Weighted clusters for the mixed-spin (1, 1/2) Heisenberg model on the two-sublattice quartz net

Spins 1 (A sites) and 1/2 (B sites) sit on the infinite quartz net (a chiral four-coordinated net). Its 3D cell has six sites (A1 to A3, B1 to B3), and B1(0,−1,0) is B1 shifted by (0,−1,0) cells. Each cell's twelve bonds are equivalent, with J = 1: A1–B1, A1–B1(0,−1,0), A1–B3(1,0,−1), A1–B3(0,−1,−1), A2–B1, A2–B1(−1,0,0), A2–B2, A2–B2(−1,−1,0), A3–B2, A3–B2(0,−1,0), A3–B3, A3–B3(1,0,0).
H = Σ J Sᵢ·Sⱼ counts each bond once, with ħ = 1. Bound the ground-state energy per site, e.

Bounds are rounded outwards (lower ones down, upper ones up), and a tiny safety margin can shift even round values. Gaps and percentages come from the printed numbers.

Let c be the mean of ⟨S·S⟩ over the bonds. Then e = 2c. Adding angular momenta shows 4c ≥ −5/2 on a four-arm star (B1, A1, A2, A1(0,1,0), A2(1,0,0)). Multiplying by 0.5 gives e ≥ −1.2500.

Any state bounds e from above. These repeat a unit along the given cell vectors, perhaps with commuting or disjoint gates on top, so that interval arithmetic can evaluate them on the infinite lattice.
optimized unit | repeated by | e ≤
six unentangled spins | (1,0,0) (0,1,0) (0,0,1) | −1 + 10⁻⁶
six spins with 12 commuting gates exp(−iθSᶻSᶻ), one a bond, in local axes | (1,0,0) (0,1,0) (0,0,1) | −1.1799
two 12-site clusters | (2,0,0) (1,2,0) (0,0,1) | −1.1145
two 12-site clusters joined by one 4-site, six 3-site and one 2-site gate | (2,0,0) (1,2,0) (0,0,1) | −1.1697

For Anderson's cluster bound, spread one cell's total coupling, 12 for c, over the matching terms in a cluster, to make an operator W. Averaged over its symmetry copies, ⟨W⟩ = 6e in the ground state, so e ≥ λ/6 for its lowest eigenvalue λ. The weights can be tuned, and other terms added with weights that cancel over equivalent places, since neither changes that average. These are six of 50 clusters tried with tuned weights, each the best trade-off of bound and simplicity in its size range, except IV, picked as a weaker contrast:
I, B1 with two of its four neighbours: B1, A1, A1(0,1,0)
II, B1 with its four neighbours: B1, A1, A2, A1(0,1,0), A2(1,0,0)
III, a bond with five of its six neighbours and one further site: A1, B1, B3(1,0,−1), A2(1,0,0), A1(0,1,0), B1(0,−1,0), A2, A2(0,−1,0)
IV, an octagon: A1, B1, A1(0,1,0), B3(0,0,−1), A1(−1,0,0), B1(−1,−1,0), A1(−1,−1,0), B3(0,−1,−1)
V, an octagon with two of its 16 neighbours: A1, B1, A2, B2, A2(1,1,0), B1(1,1,0), A1(1,1,0), B3(1,0,−1), A1(0,1,0), A2(1,0,0)
VI, B1 with its four neighbours and eight further sites: B1, A1, A2, A1(0,1,0), A2(1,0,0), B2, B2(0,−1,0), B3(0,0,−1), B3(1,0,−1), B1(1,0,0), B1(−1,0,0), B1(0,1,0), B1(0,−1,0)

The table has certified lower bounds on e, with the number of free weights in brackets. The gap is from a row's best bound to the best trial state's energy, relative to that energy's magnitude, 1.1799.
cluster | sites | bonds | equal weights | tuned weights | added pair terms | added four-site terms | gap | seconds
I | 3 | 2 | −1.5001 | none free | none free | not run | 27% | <0.1
II | 5 | 4 | −1.2501 | none free | none free | none free | 5.9% | <0.1
III | 8 | 7 | −1.3687 | −1.2498 (6) | −1.2398 (18) | −1.2398 (33) | 5.1% | 8
IV | 8 | 8 | −1.4561 | −1.4561 (1) | none free | none free | 23% | 0.1
V | 10 | 10 | −1.3660 | −1.2496 (4) | −1.2360 (14) | −1.2359 (33) | 4.7% | 5
VI | 13 | 12 | −1.5575 | −1.2497 (2) | −1.2495 (5) | not run | 5.9% | 10
On V, tuned weights close 63% of the gap from −1.3660, added pair terms 7.3% and added four-site terms 0.054%. The 5 sites of II beat the 8 of IV by 0.206.

Number the sites of II from 1 to 5. Equal weights put 3 for c on 1–2, 1–3, 1–4, 1–5. For total Sᶻ = 3/2, 5/2, 7/2, 9/2, W's lowest levels are −7.5000, −7.5000, −7.5000, 6.0000, and no other sector goes below the least of them. Interval Cholesky factorization proves W ≥ −7.5001, so e ≥ −1.2501.

The best lower bound is the table's entry for V with added four-site terms, whose certificate isn't printed. So −1.2359 ≤ e ≤ −1.1799, which is 0.1799 to 0.2359 below the unentangled state's −1. Quantum Monte Carlo on 1536 sites at temperature 1/20 gives an uncertified −1.1959 ± 0.0002, 71% of the way from the lower bound to the upper.